Proving the ground-state spin of ions of spin 1 and 3/2 joined by a ligand at 105° as the crystal field varies

The cluster has seven orbitals and nine electrons, with model parameters in eV:
- ion A: orbitals d₁ and d₂ at ε = −9; U = 8, J = 1
- ligand L: orbitals x and y at ε = −8; U = 4, J = 0.8
- ion B: orbitals d₁, d₂ and d₃ at ε = −15; U = 8, J = 1
Each atom has Σ εᵢnᵢ + U Σ nᵢ↑nᵢ↓, plus Kanamori's (U − 5J/2)nᵢnⱼ − 2J Sᵢ·Sⱼ + J(c†ᵢ↑c†ᵢ↓cⱼ↓cⱼ↑ + h.c.) for each pair of its orbitals. The hopping −t Σσ (c†ᵢσ cⱼσ + h.c.) has t = 0.48 for A(d₁)–L(x); t = −0.48 for B(d₁)–L(x); t = 0.37 for A(d₁)–L(y) and B(d₁)–L(y).

Let H(λ) be this Hamiltonian with λ eV added to the levels of A(d₁) and B(d₁). E(S) is the finite model's lowest energy with nine electrons and total spin S. Which spin is lowest at each point of 3 ≤ λ ≤ 5?

Lower bounds are rounded down, intervals where the spin is proved are rounded inwards, and those that contain a crossing outwards. Percentages come from the printed intervals.

Values on a grid prove nothing in between, but each E is a minimum of functions linear in λ, and so is concave. It therefore lies above the chord through any two lower bounds, between their points, and below the straight line ⟨H(λ)⟩ of any one trial state, whose slope is that state's occupation of the raised orbitals. The lower bounds below come from verified Cholesky factorizations (the numbers of multiplets are 490 for S = 1/2 and 224 for S = 3/2; 0.2 s in all), and the lines from the lowest state at each point, rounded upwards.

λ | E(1/2) ≥ | line above E(1/2) | E(3/2) ≥ | line above E(3/2) | other spins ≥
3 | −53.0913 | −59.125 + 2.0113λ | −53.3437 | −56.5797 + 1.0788λ | −53.0913
3.5 | −52.5452 | −52.9668 + 0.1205λ | −52.8086 | −56.5283 + 1.0628λ | −52.0860
3.78 | −52.5135 | −52.9172 + 0.1069λ | −52.5120 | −56.5034 + 1.056λ | −51.5233
5 | −52.4095 | −52.7491 + 0.068λ | −51.2370 | −56.4186 + 1.0364λ | −49.0732

The lines above E(1/2) from λ = 3.78 and 5 meet at λ ≈ 4.32134, at a height of −52.4552. The nearest rival chord, under E(3/2), is at −51.9463 there and clears both ends too, so S = 1/2 on that whole interval. Between λ = 3.5 and 3.78, the chord under E(1/2) minus the line −56.5283 + 1.0628λ above E(3/2) goes from 0.2633 to −0.002584, which gives S = 3/2 from 3.5 up to 3.777. Between λ = 5 and 3.78, the chord under E(3/2) minus the line −52.7491 + 0.068λ above E(1/2) goes from 1.1721 to −0.01994, which gives S = 1/2 from 5 down to 3.801. The points were chosen one at a time, each near the middle of a long stretch that was still open. Using every interval's chords and the lines from its two ends, they decide this much:

point added | proved | share of the range left open
3 and 5 | S = 3/2 on (3, 3.34); S = 1/2 on (3.82, 5) | 24%
3.5 | S = 3/2 on (3, 3.77); S = 1/2 on (3.785, 5) | 0.75%
3.78 | S = 3/2 on (3, 3.7781); S = 1/2 on (3.7789, 5) | 0.040%

The quartet and the doublet cross somewhere in 3.7781 ≤ λ ≤ 3.7789. At λ = 3.78 their lines' slopes are 1.056 and 0.1069, so raising λ favours the doublet.